Temple and Schur bounds for Fe₂Mn₂ as a butterfly

Sites 1, 2 are Fe³⁺ (s = 5/2); sites 3, 4 are Mn³⁺ (s = 2). H = Σ J Sᵢ·Sⱼ over 5 bonds (model values, cm⁻¹):
J = 25 on 1–3
J = 20 on 2–3, 2–4
J = 18 on 1–4
J = 9 on 1–2
Bound E(S), the lowest energy of total spin S, and find the ground state's spin.

Bounds are rounded outwards (lower ones down, upper ones up), and the squared elements w and the terms of Schur's sum are rounded up. Errors and differences come from the printed numbers.

With S(…) summing spins, H is H₀ = 9 S₁·S₂ + 20 S(1,2)·S(3,4) plus V = 5 S₁·S₃ − 2 S₁·S₄. If S(1,2) and S(3,4) have spins a and b, H₀ has Kambe's levels ε = −5.5 a(a+1) − 10 b(b+1) + 10 S(S+1) − 78.75. Piece by piece,
  5 S₁·S₃ ≥ −5×2×(5/2 + 1) = −35
  −2 S₁·S₄ ≥ −2×(5/2)×2 = −10
So V ≥ −35 − 10 = −45.

By Weyl, a sector's nth level is at least its nth ε − 45; ρ is this bound for n = 2. Its first Kambe state has ⟨H⟩ = η ≥ E, where each bond of V adds J × projection factors × the dot product of the groups it joins. V's squared elements w to other states follow from 6j symbols, and only nonzero ones are listed. Temple gives E ≥ η − Σw/(ρ − η) if η < ρ. The Schur complement gives E ≥ L if L < ρ and Σ w/(ε − 45 − L) ≤ η − L.

S = 1, 13 multiplets: (a, b) = (5, 4) at ε = −423.75, (4, 4) at −368.75, (3, 4) at −324.75, (4, 3) at −288.75, …
  η = −423.75 + 5×(1/2)×(1/2)×(−24) − 2×(1/2)×(1/2)×(−24) = −441.75, and ρ = −413.75.
  To (4, 4) at −368.75: w = (5 − 2)²×11/36 = 2.75
  To (4, 3) at −288.75: w = (5 + 2)²×55/36 < 74.87
  Temple: E ≥ −441.75 − 77.62/28 ≥ −444.523.
  Schur: L = −442.534 works, as 2.75/28.784 + 74.87/108.784 ≤ 0.0956 + 0.6883 = 0.7839 ≤ 0.784.

S = 0, 5 multiplets: (a, b) = (4, 4) at ε = −388.75, (3, 3) at −264.75, (2, 2) at −171.75, (1, 1) at −109.75, …
  η = −388.75 + 5×(1/2)×(1/2)×(−20) − 2×(1/2)×(1/2)×(−20) = −403.75, and ρ = −309.75.
  To (3, 3) at −264.75: w = (5 + 2)²×20/7 = 140
  Temple: E ≥ −403.75 − 140/94 ≥ −405.240.
  Schur: L = −405.217 works, as 140/95.467 ≤ 1.4665 ≤ 1.467.

S = 2, 18 multiplets: (a, b) = (5, 4) at ε = −383.75, (4, 4) at −328.75, (5, 3) at −303.75, (3, 4) at −284.75, …
  η = −383.75 + 5×(1/2)×(1/2)×(−22) − 2×(1/2)×(1/2)×(−22) = −400.25, and ρ = −373.75.
  To (4, 4) at −328.75: w = (5 − 2)²×7/8 = 7.875
  To (5, 3) at −303.75: w = (5 + 2)²×3/4 = 36.75
  To (4, 3) at −248.75: w = (5 + 2)²×11/8 = 67.375
  Temple: E ≥ −400.25 − 112/26.5 ≥ −404.477.
  Schur: L = −401.846 works, as 7.875/28.096 + 36.75/53.096 + 67.375/108.096 ≤ 0.2803 + 0.6922 + 0.6233 = 1.5958 ≤ 1.596.

Diagonalization certifies −442.31442 ≤ E(1) ≤ −442.31441. Errors from that upper end, relative to η − E ≈ −441.75 + 442.31441 = 0.56441, with Schur and Ritz keeping the lowest Kambe states exactly:
  Weyl: ≥ −468.75 (4684%)
  Temple: ≥ −444.523 (391%)
  1 state: ≥ −442.534 (39%), ≤ −441.75 (100%)
  2 states: ≥ −442.470 (28%), ≤ −441.796 (92%)
  3 states: ≥ −442.470 (28%), ≤ −441.796 (92%)
  5 states: ≥ −442.31503 (0.11%), ≤ −442.3110 (0.60%)
  9 states: ≥ −442.31442 (<0.01%), ≤ −442.31439 (<0.01%)
Second-order perturbation theory, −441.75 − 2.75/55 − 74.87/135 ≈ −442.355, is too low by 7.2% of η − E.

For other spins Weyl gives E(3) ≥ −368.75 from (5, 4), E(4) ≥ −288.75 from (5, 4), E(5) ≥ −188.75 from (5, 4), and no less for the rest. So S = 1 is lowest, by between −405.217 + 442.31441 = 37.09741 and −403.75 + 442.31442 = 38.56442 cm⁻¹.